Bounds on the width of the lowest band of a planar rotor in the potential 3 cos φ − 3 cos 2φ

A planar rotor has H = (n − g)² + V in units of its rotational constant, with V = 3 cos φ − 3 cos 2φ and n = −i d/dφ on functions of period 2π. A flux of g quanta threads its ring. V has a local minimum of −6.00 at φ = π; a local minimum of 0 at φ = 0; local maxima of 3.38 at φ ≈ ±1.32. Bound the width of the lowest band, Δ, which is the ground energy at g = ½ minus that at g = 0.

Bounds, including derived ones, are rounded outwards (lower ones down, upper ones up). The relative width of Δ's interval comes from the printed numbers.

Gauging g away makes ψ periodic at g = 0 and antiperiodic at g = ½. Let E₀ be the lowest periodic level, and E₊ and E₋ the lowest even and odd antiperiodic ones, so that Δ = min(E₊, E₋) − E₀. In z = cos φ, V = −6z² + 3z + 3. Each of these states has the sign of a known function G, so μₜ = ∫zᵗ Gψ dφ are moments of a positive measure (Handy and Bessis). Write (H − E)Gh = GR, with primes for d/dz. Then ∫GRψ = 0 for h = zᵗ is their recursion, and their Hankel minors are nonnegative.
For E₀, with G = 1 and μ₀ = 1:
  R = (z² − 1)h″ + zh′ + (−6z² + 3z + 3 − E)h
  −6μₜ₊₂ + 3μₜ₊₁ + [(t² + 3) − E]μₜ − t(t − 1)μₜ₋₂ = 0
  μ₂ = (3 − E + 3μ₁)/6
  μ₃ = (3 − E + 11μ₁ − 2Eμ₁)/12
  μ₄ = (27 − 23E + 2E² + 75μ₁ − 12Eμ₁)/72
  μ₂ − μ₁² = (3 − E + 3μ₁ − 6μ₁²)/6 ≥ 0
For E₊, with G = cos(φ/2) and μ₀ = 1:
  R = (z² − 1)h″ + (2z − 1)h′ + (−6z² + 3z + 3.25 − E)h
  −6μₜ₊₂ + 3μₜ₊₁ + [0.25(4t² + 4t + 13) − E]μₜ − tμₜ₋₁ − t(t − 1)μₜ₋₂ = 0
  μ₂ = (13 − 4E + 12μ₁)/24
  μ₃ = (5 − 4E + 54μ₁ − 8Eμ₁)/48
  μ₄ = (319 − 224E + 16E² + 576μ₁ − 96Eμ₁)/576
  μ₂ − μ₁² = (13 − 4E + 12μ₁ − 24μ₁²)/24 ≥ 0
For E₋, with G = sin(φ/2) and μ₀ = 1:
  R = (z² − 1)h″ + (2z + 1)h′ + (−6z² + 3z + 3.25 − E)h
  −6μₜ₊₂ + 3μₜ₊₁ + [0.25(4t² + 4t + 13) − E]μₜ + tμₜ₋₁ − t(t − 1)μₜ₋₂ = 0
  μ₂ = (13 − 4E + 12μ₁)/24
  μ₃ = (21 − 4E + 54μ₁ − 8Eμ₁)/48
  μ₄ = (415 − 224E + 16E² + 960μ₁ − 96Eμ₁)/576
  μ₂ − μ₁² = (13 − 4E + 12μ₁ − 24μ₁²)/24 ≥ 0

An h with R > 0 contradicts this, and so excludes E. For G = 1 and E = −3.3,
  h = −z⁴ + z³ + 1.3z + 0.06
  h′ = −4z³ + 3z² + 1.3
  h″ = −12z² + 6z
  R = 6z⁶ − 9z⁵ − 19.3z⁴ + 7.5z³ + 15.54z² + 3.67z + 0.378
R is positive for −1 < z < 1, with minimum 0.032 at z ≈ −0.888. Here h changes sign at z ≈ −0.0461. Kept only where h < 0, so that hR < 0, the test function is a trial state of energy below E, so E₀ < −3.3.
For G = sin(φ/2) and E = −3.57,
  h = z⁴ + z² − 0.5z + 0.47
  h′ = 4z³ + 2z − 0.5
  h″ = 12z² + 2
  R = −6z⁶ + 3z⁵ + 20.82z⁴ + 10z³ − 3.5z² − z + 0.7054
R is positive for −1 < z < 1. As h > 0 too, the local energy E + R/h exceeds E, and E₋ > −3.57 (Barta).
The table has the best bounds found as more moments are used, each with an exactly checked h. Diagonalization guides the search for E.

moments up to | E₀ | E₊ | E₋ | Δ | seconds
z⁴ | [−4.3, −0.2] | [−1.6, 1.8] | [−4.1, −1.6] | ≤ 2.7 | 0.1
z⁶ | [−3.61, −3.35] | [0.41, 1.21] | [−3.55, −3.40] | ≤ 0.21 | 0.1
z⁸ | [−3.498, −3.484] | [0.837, 0.885] | [−3.4939, −3.4882] | ≤ 0.0098 | 0.1
z¹⁰ | [−3.49169, −3.49129] | [0.8637, 0.8652] | [−3.49148, −3.49133] | ≤ 0.00036 | 0.2
z¹² | [−3.4914931, −3.4914858] | [0.864530, 0.864556] | [−3.4914112, −3.4914088] | [0.0000746, 0.0000843] | 0.2
z¹⁶ | [−3.4914894543, −3.4914894534] | [0.8645439519, 0.8645439548] | [−3.4914100682, −3.4914100679] | [0.0000793852, 0.0000793864] | 0.3

The last interval for Δ has a width of 1.5×10⁻⁵ times its midpoint. At g = ½ the ground state is odd about φ = 0 in this gauge, and the first excitation energy lies in [4.3559540198, 4.3559540230].

The same method gives Δ as the moment of inertia is scaled, with V and the unit of energy kept. The factors 2 and 3 were not tried, as diagonalization gives too small a Δ there.

factor | Δ
0.5 | [0.0059322, 0.0059333]
1 | [0.0000793852, 0.0000793864]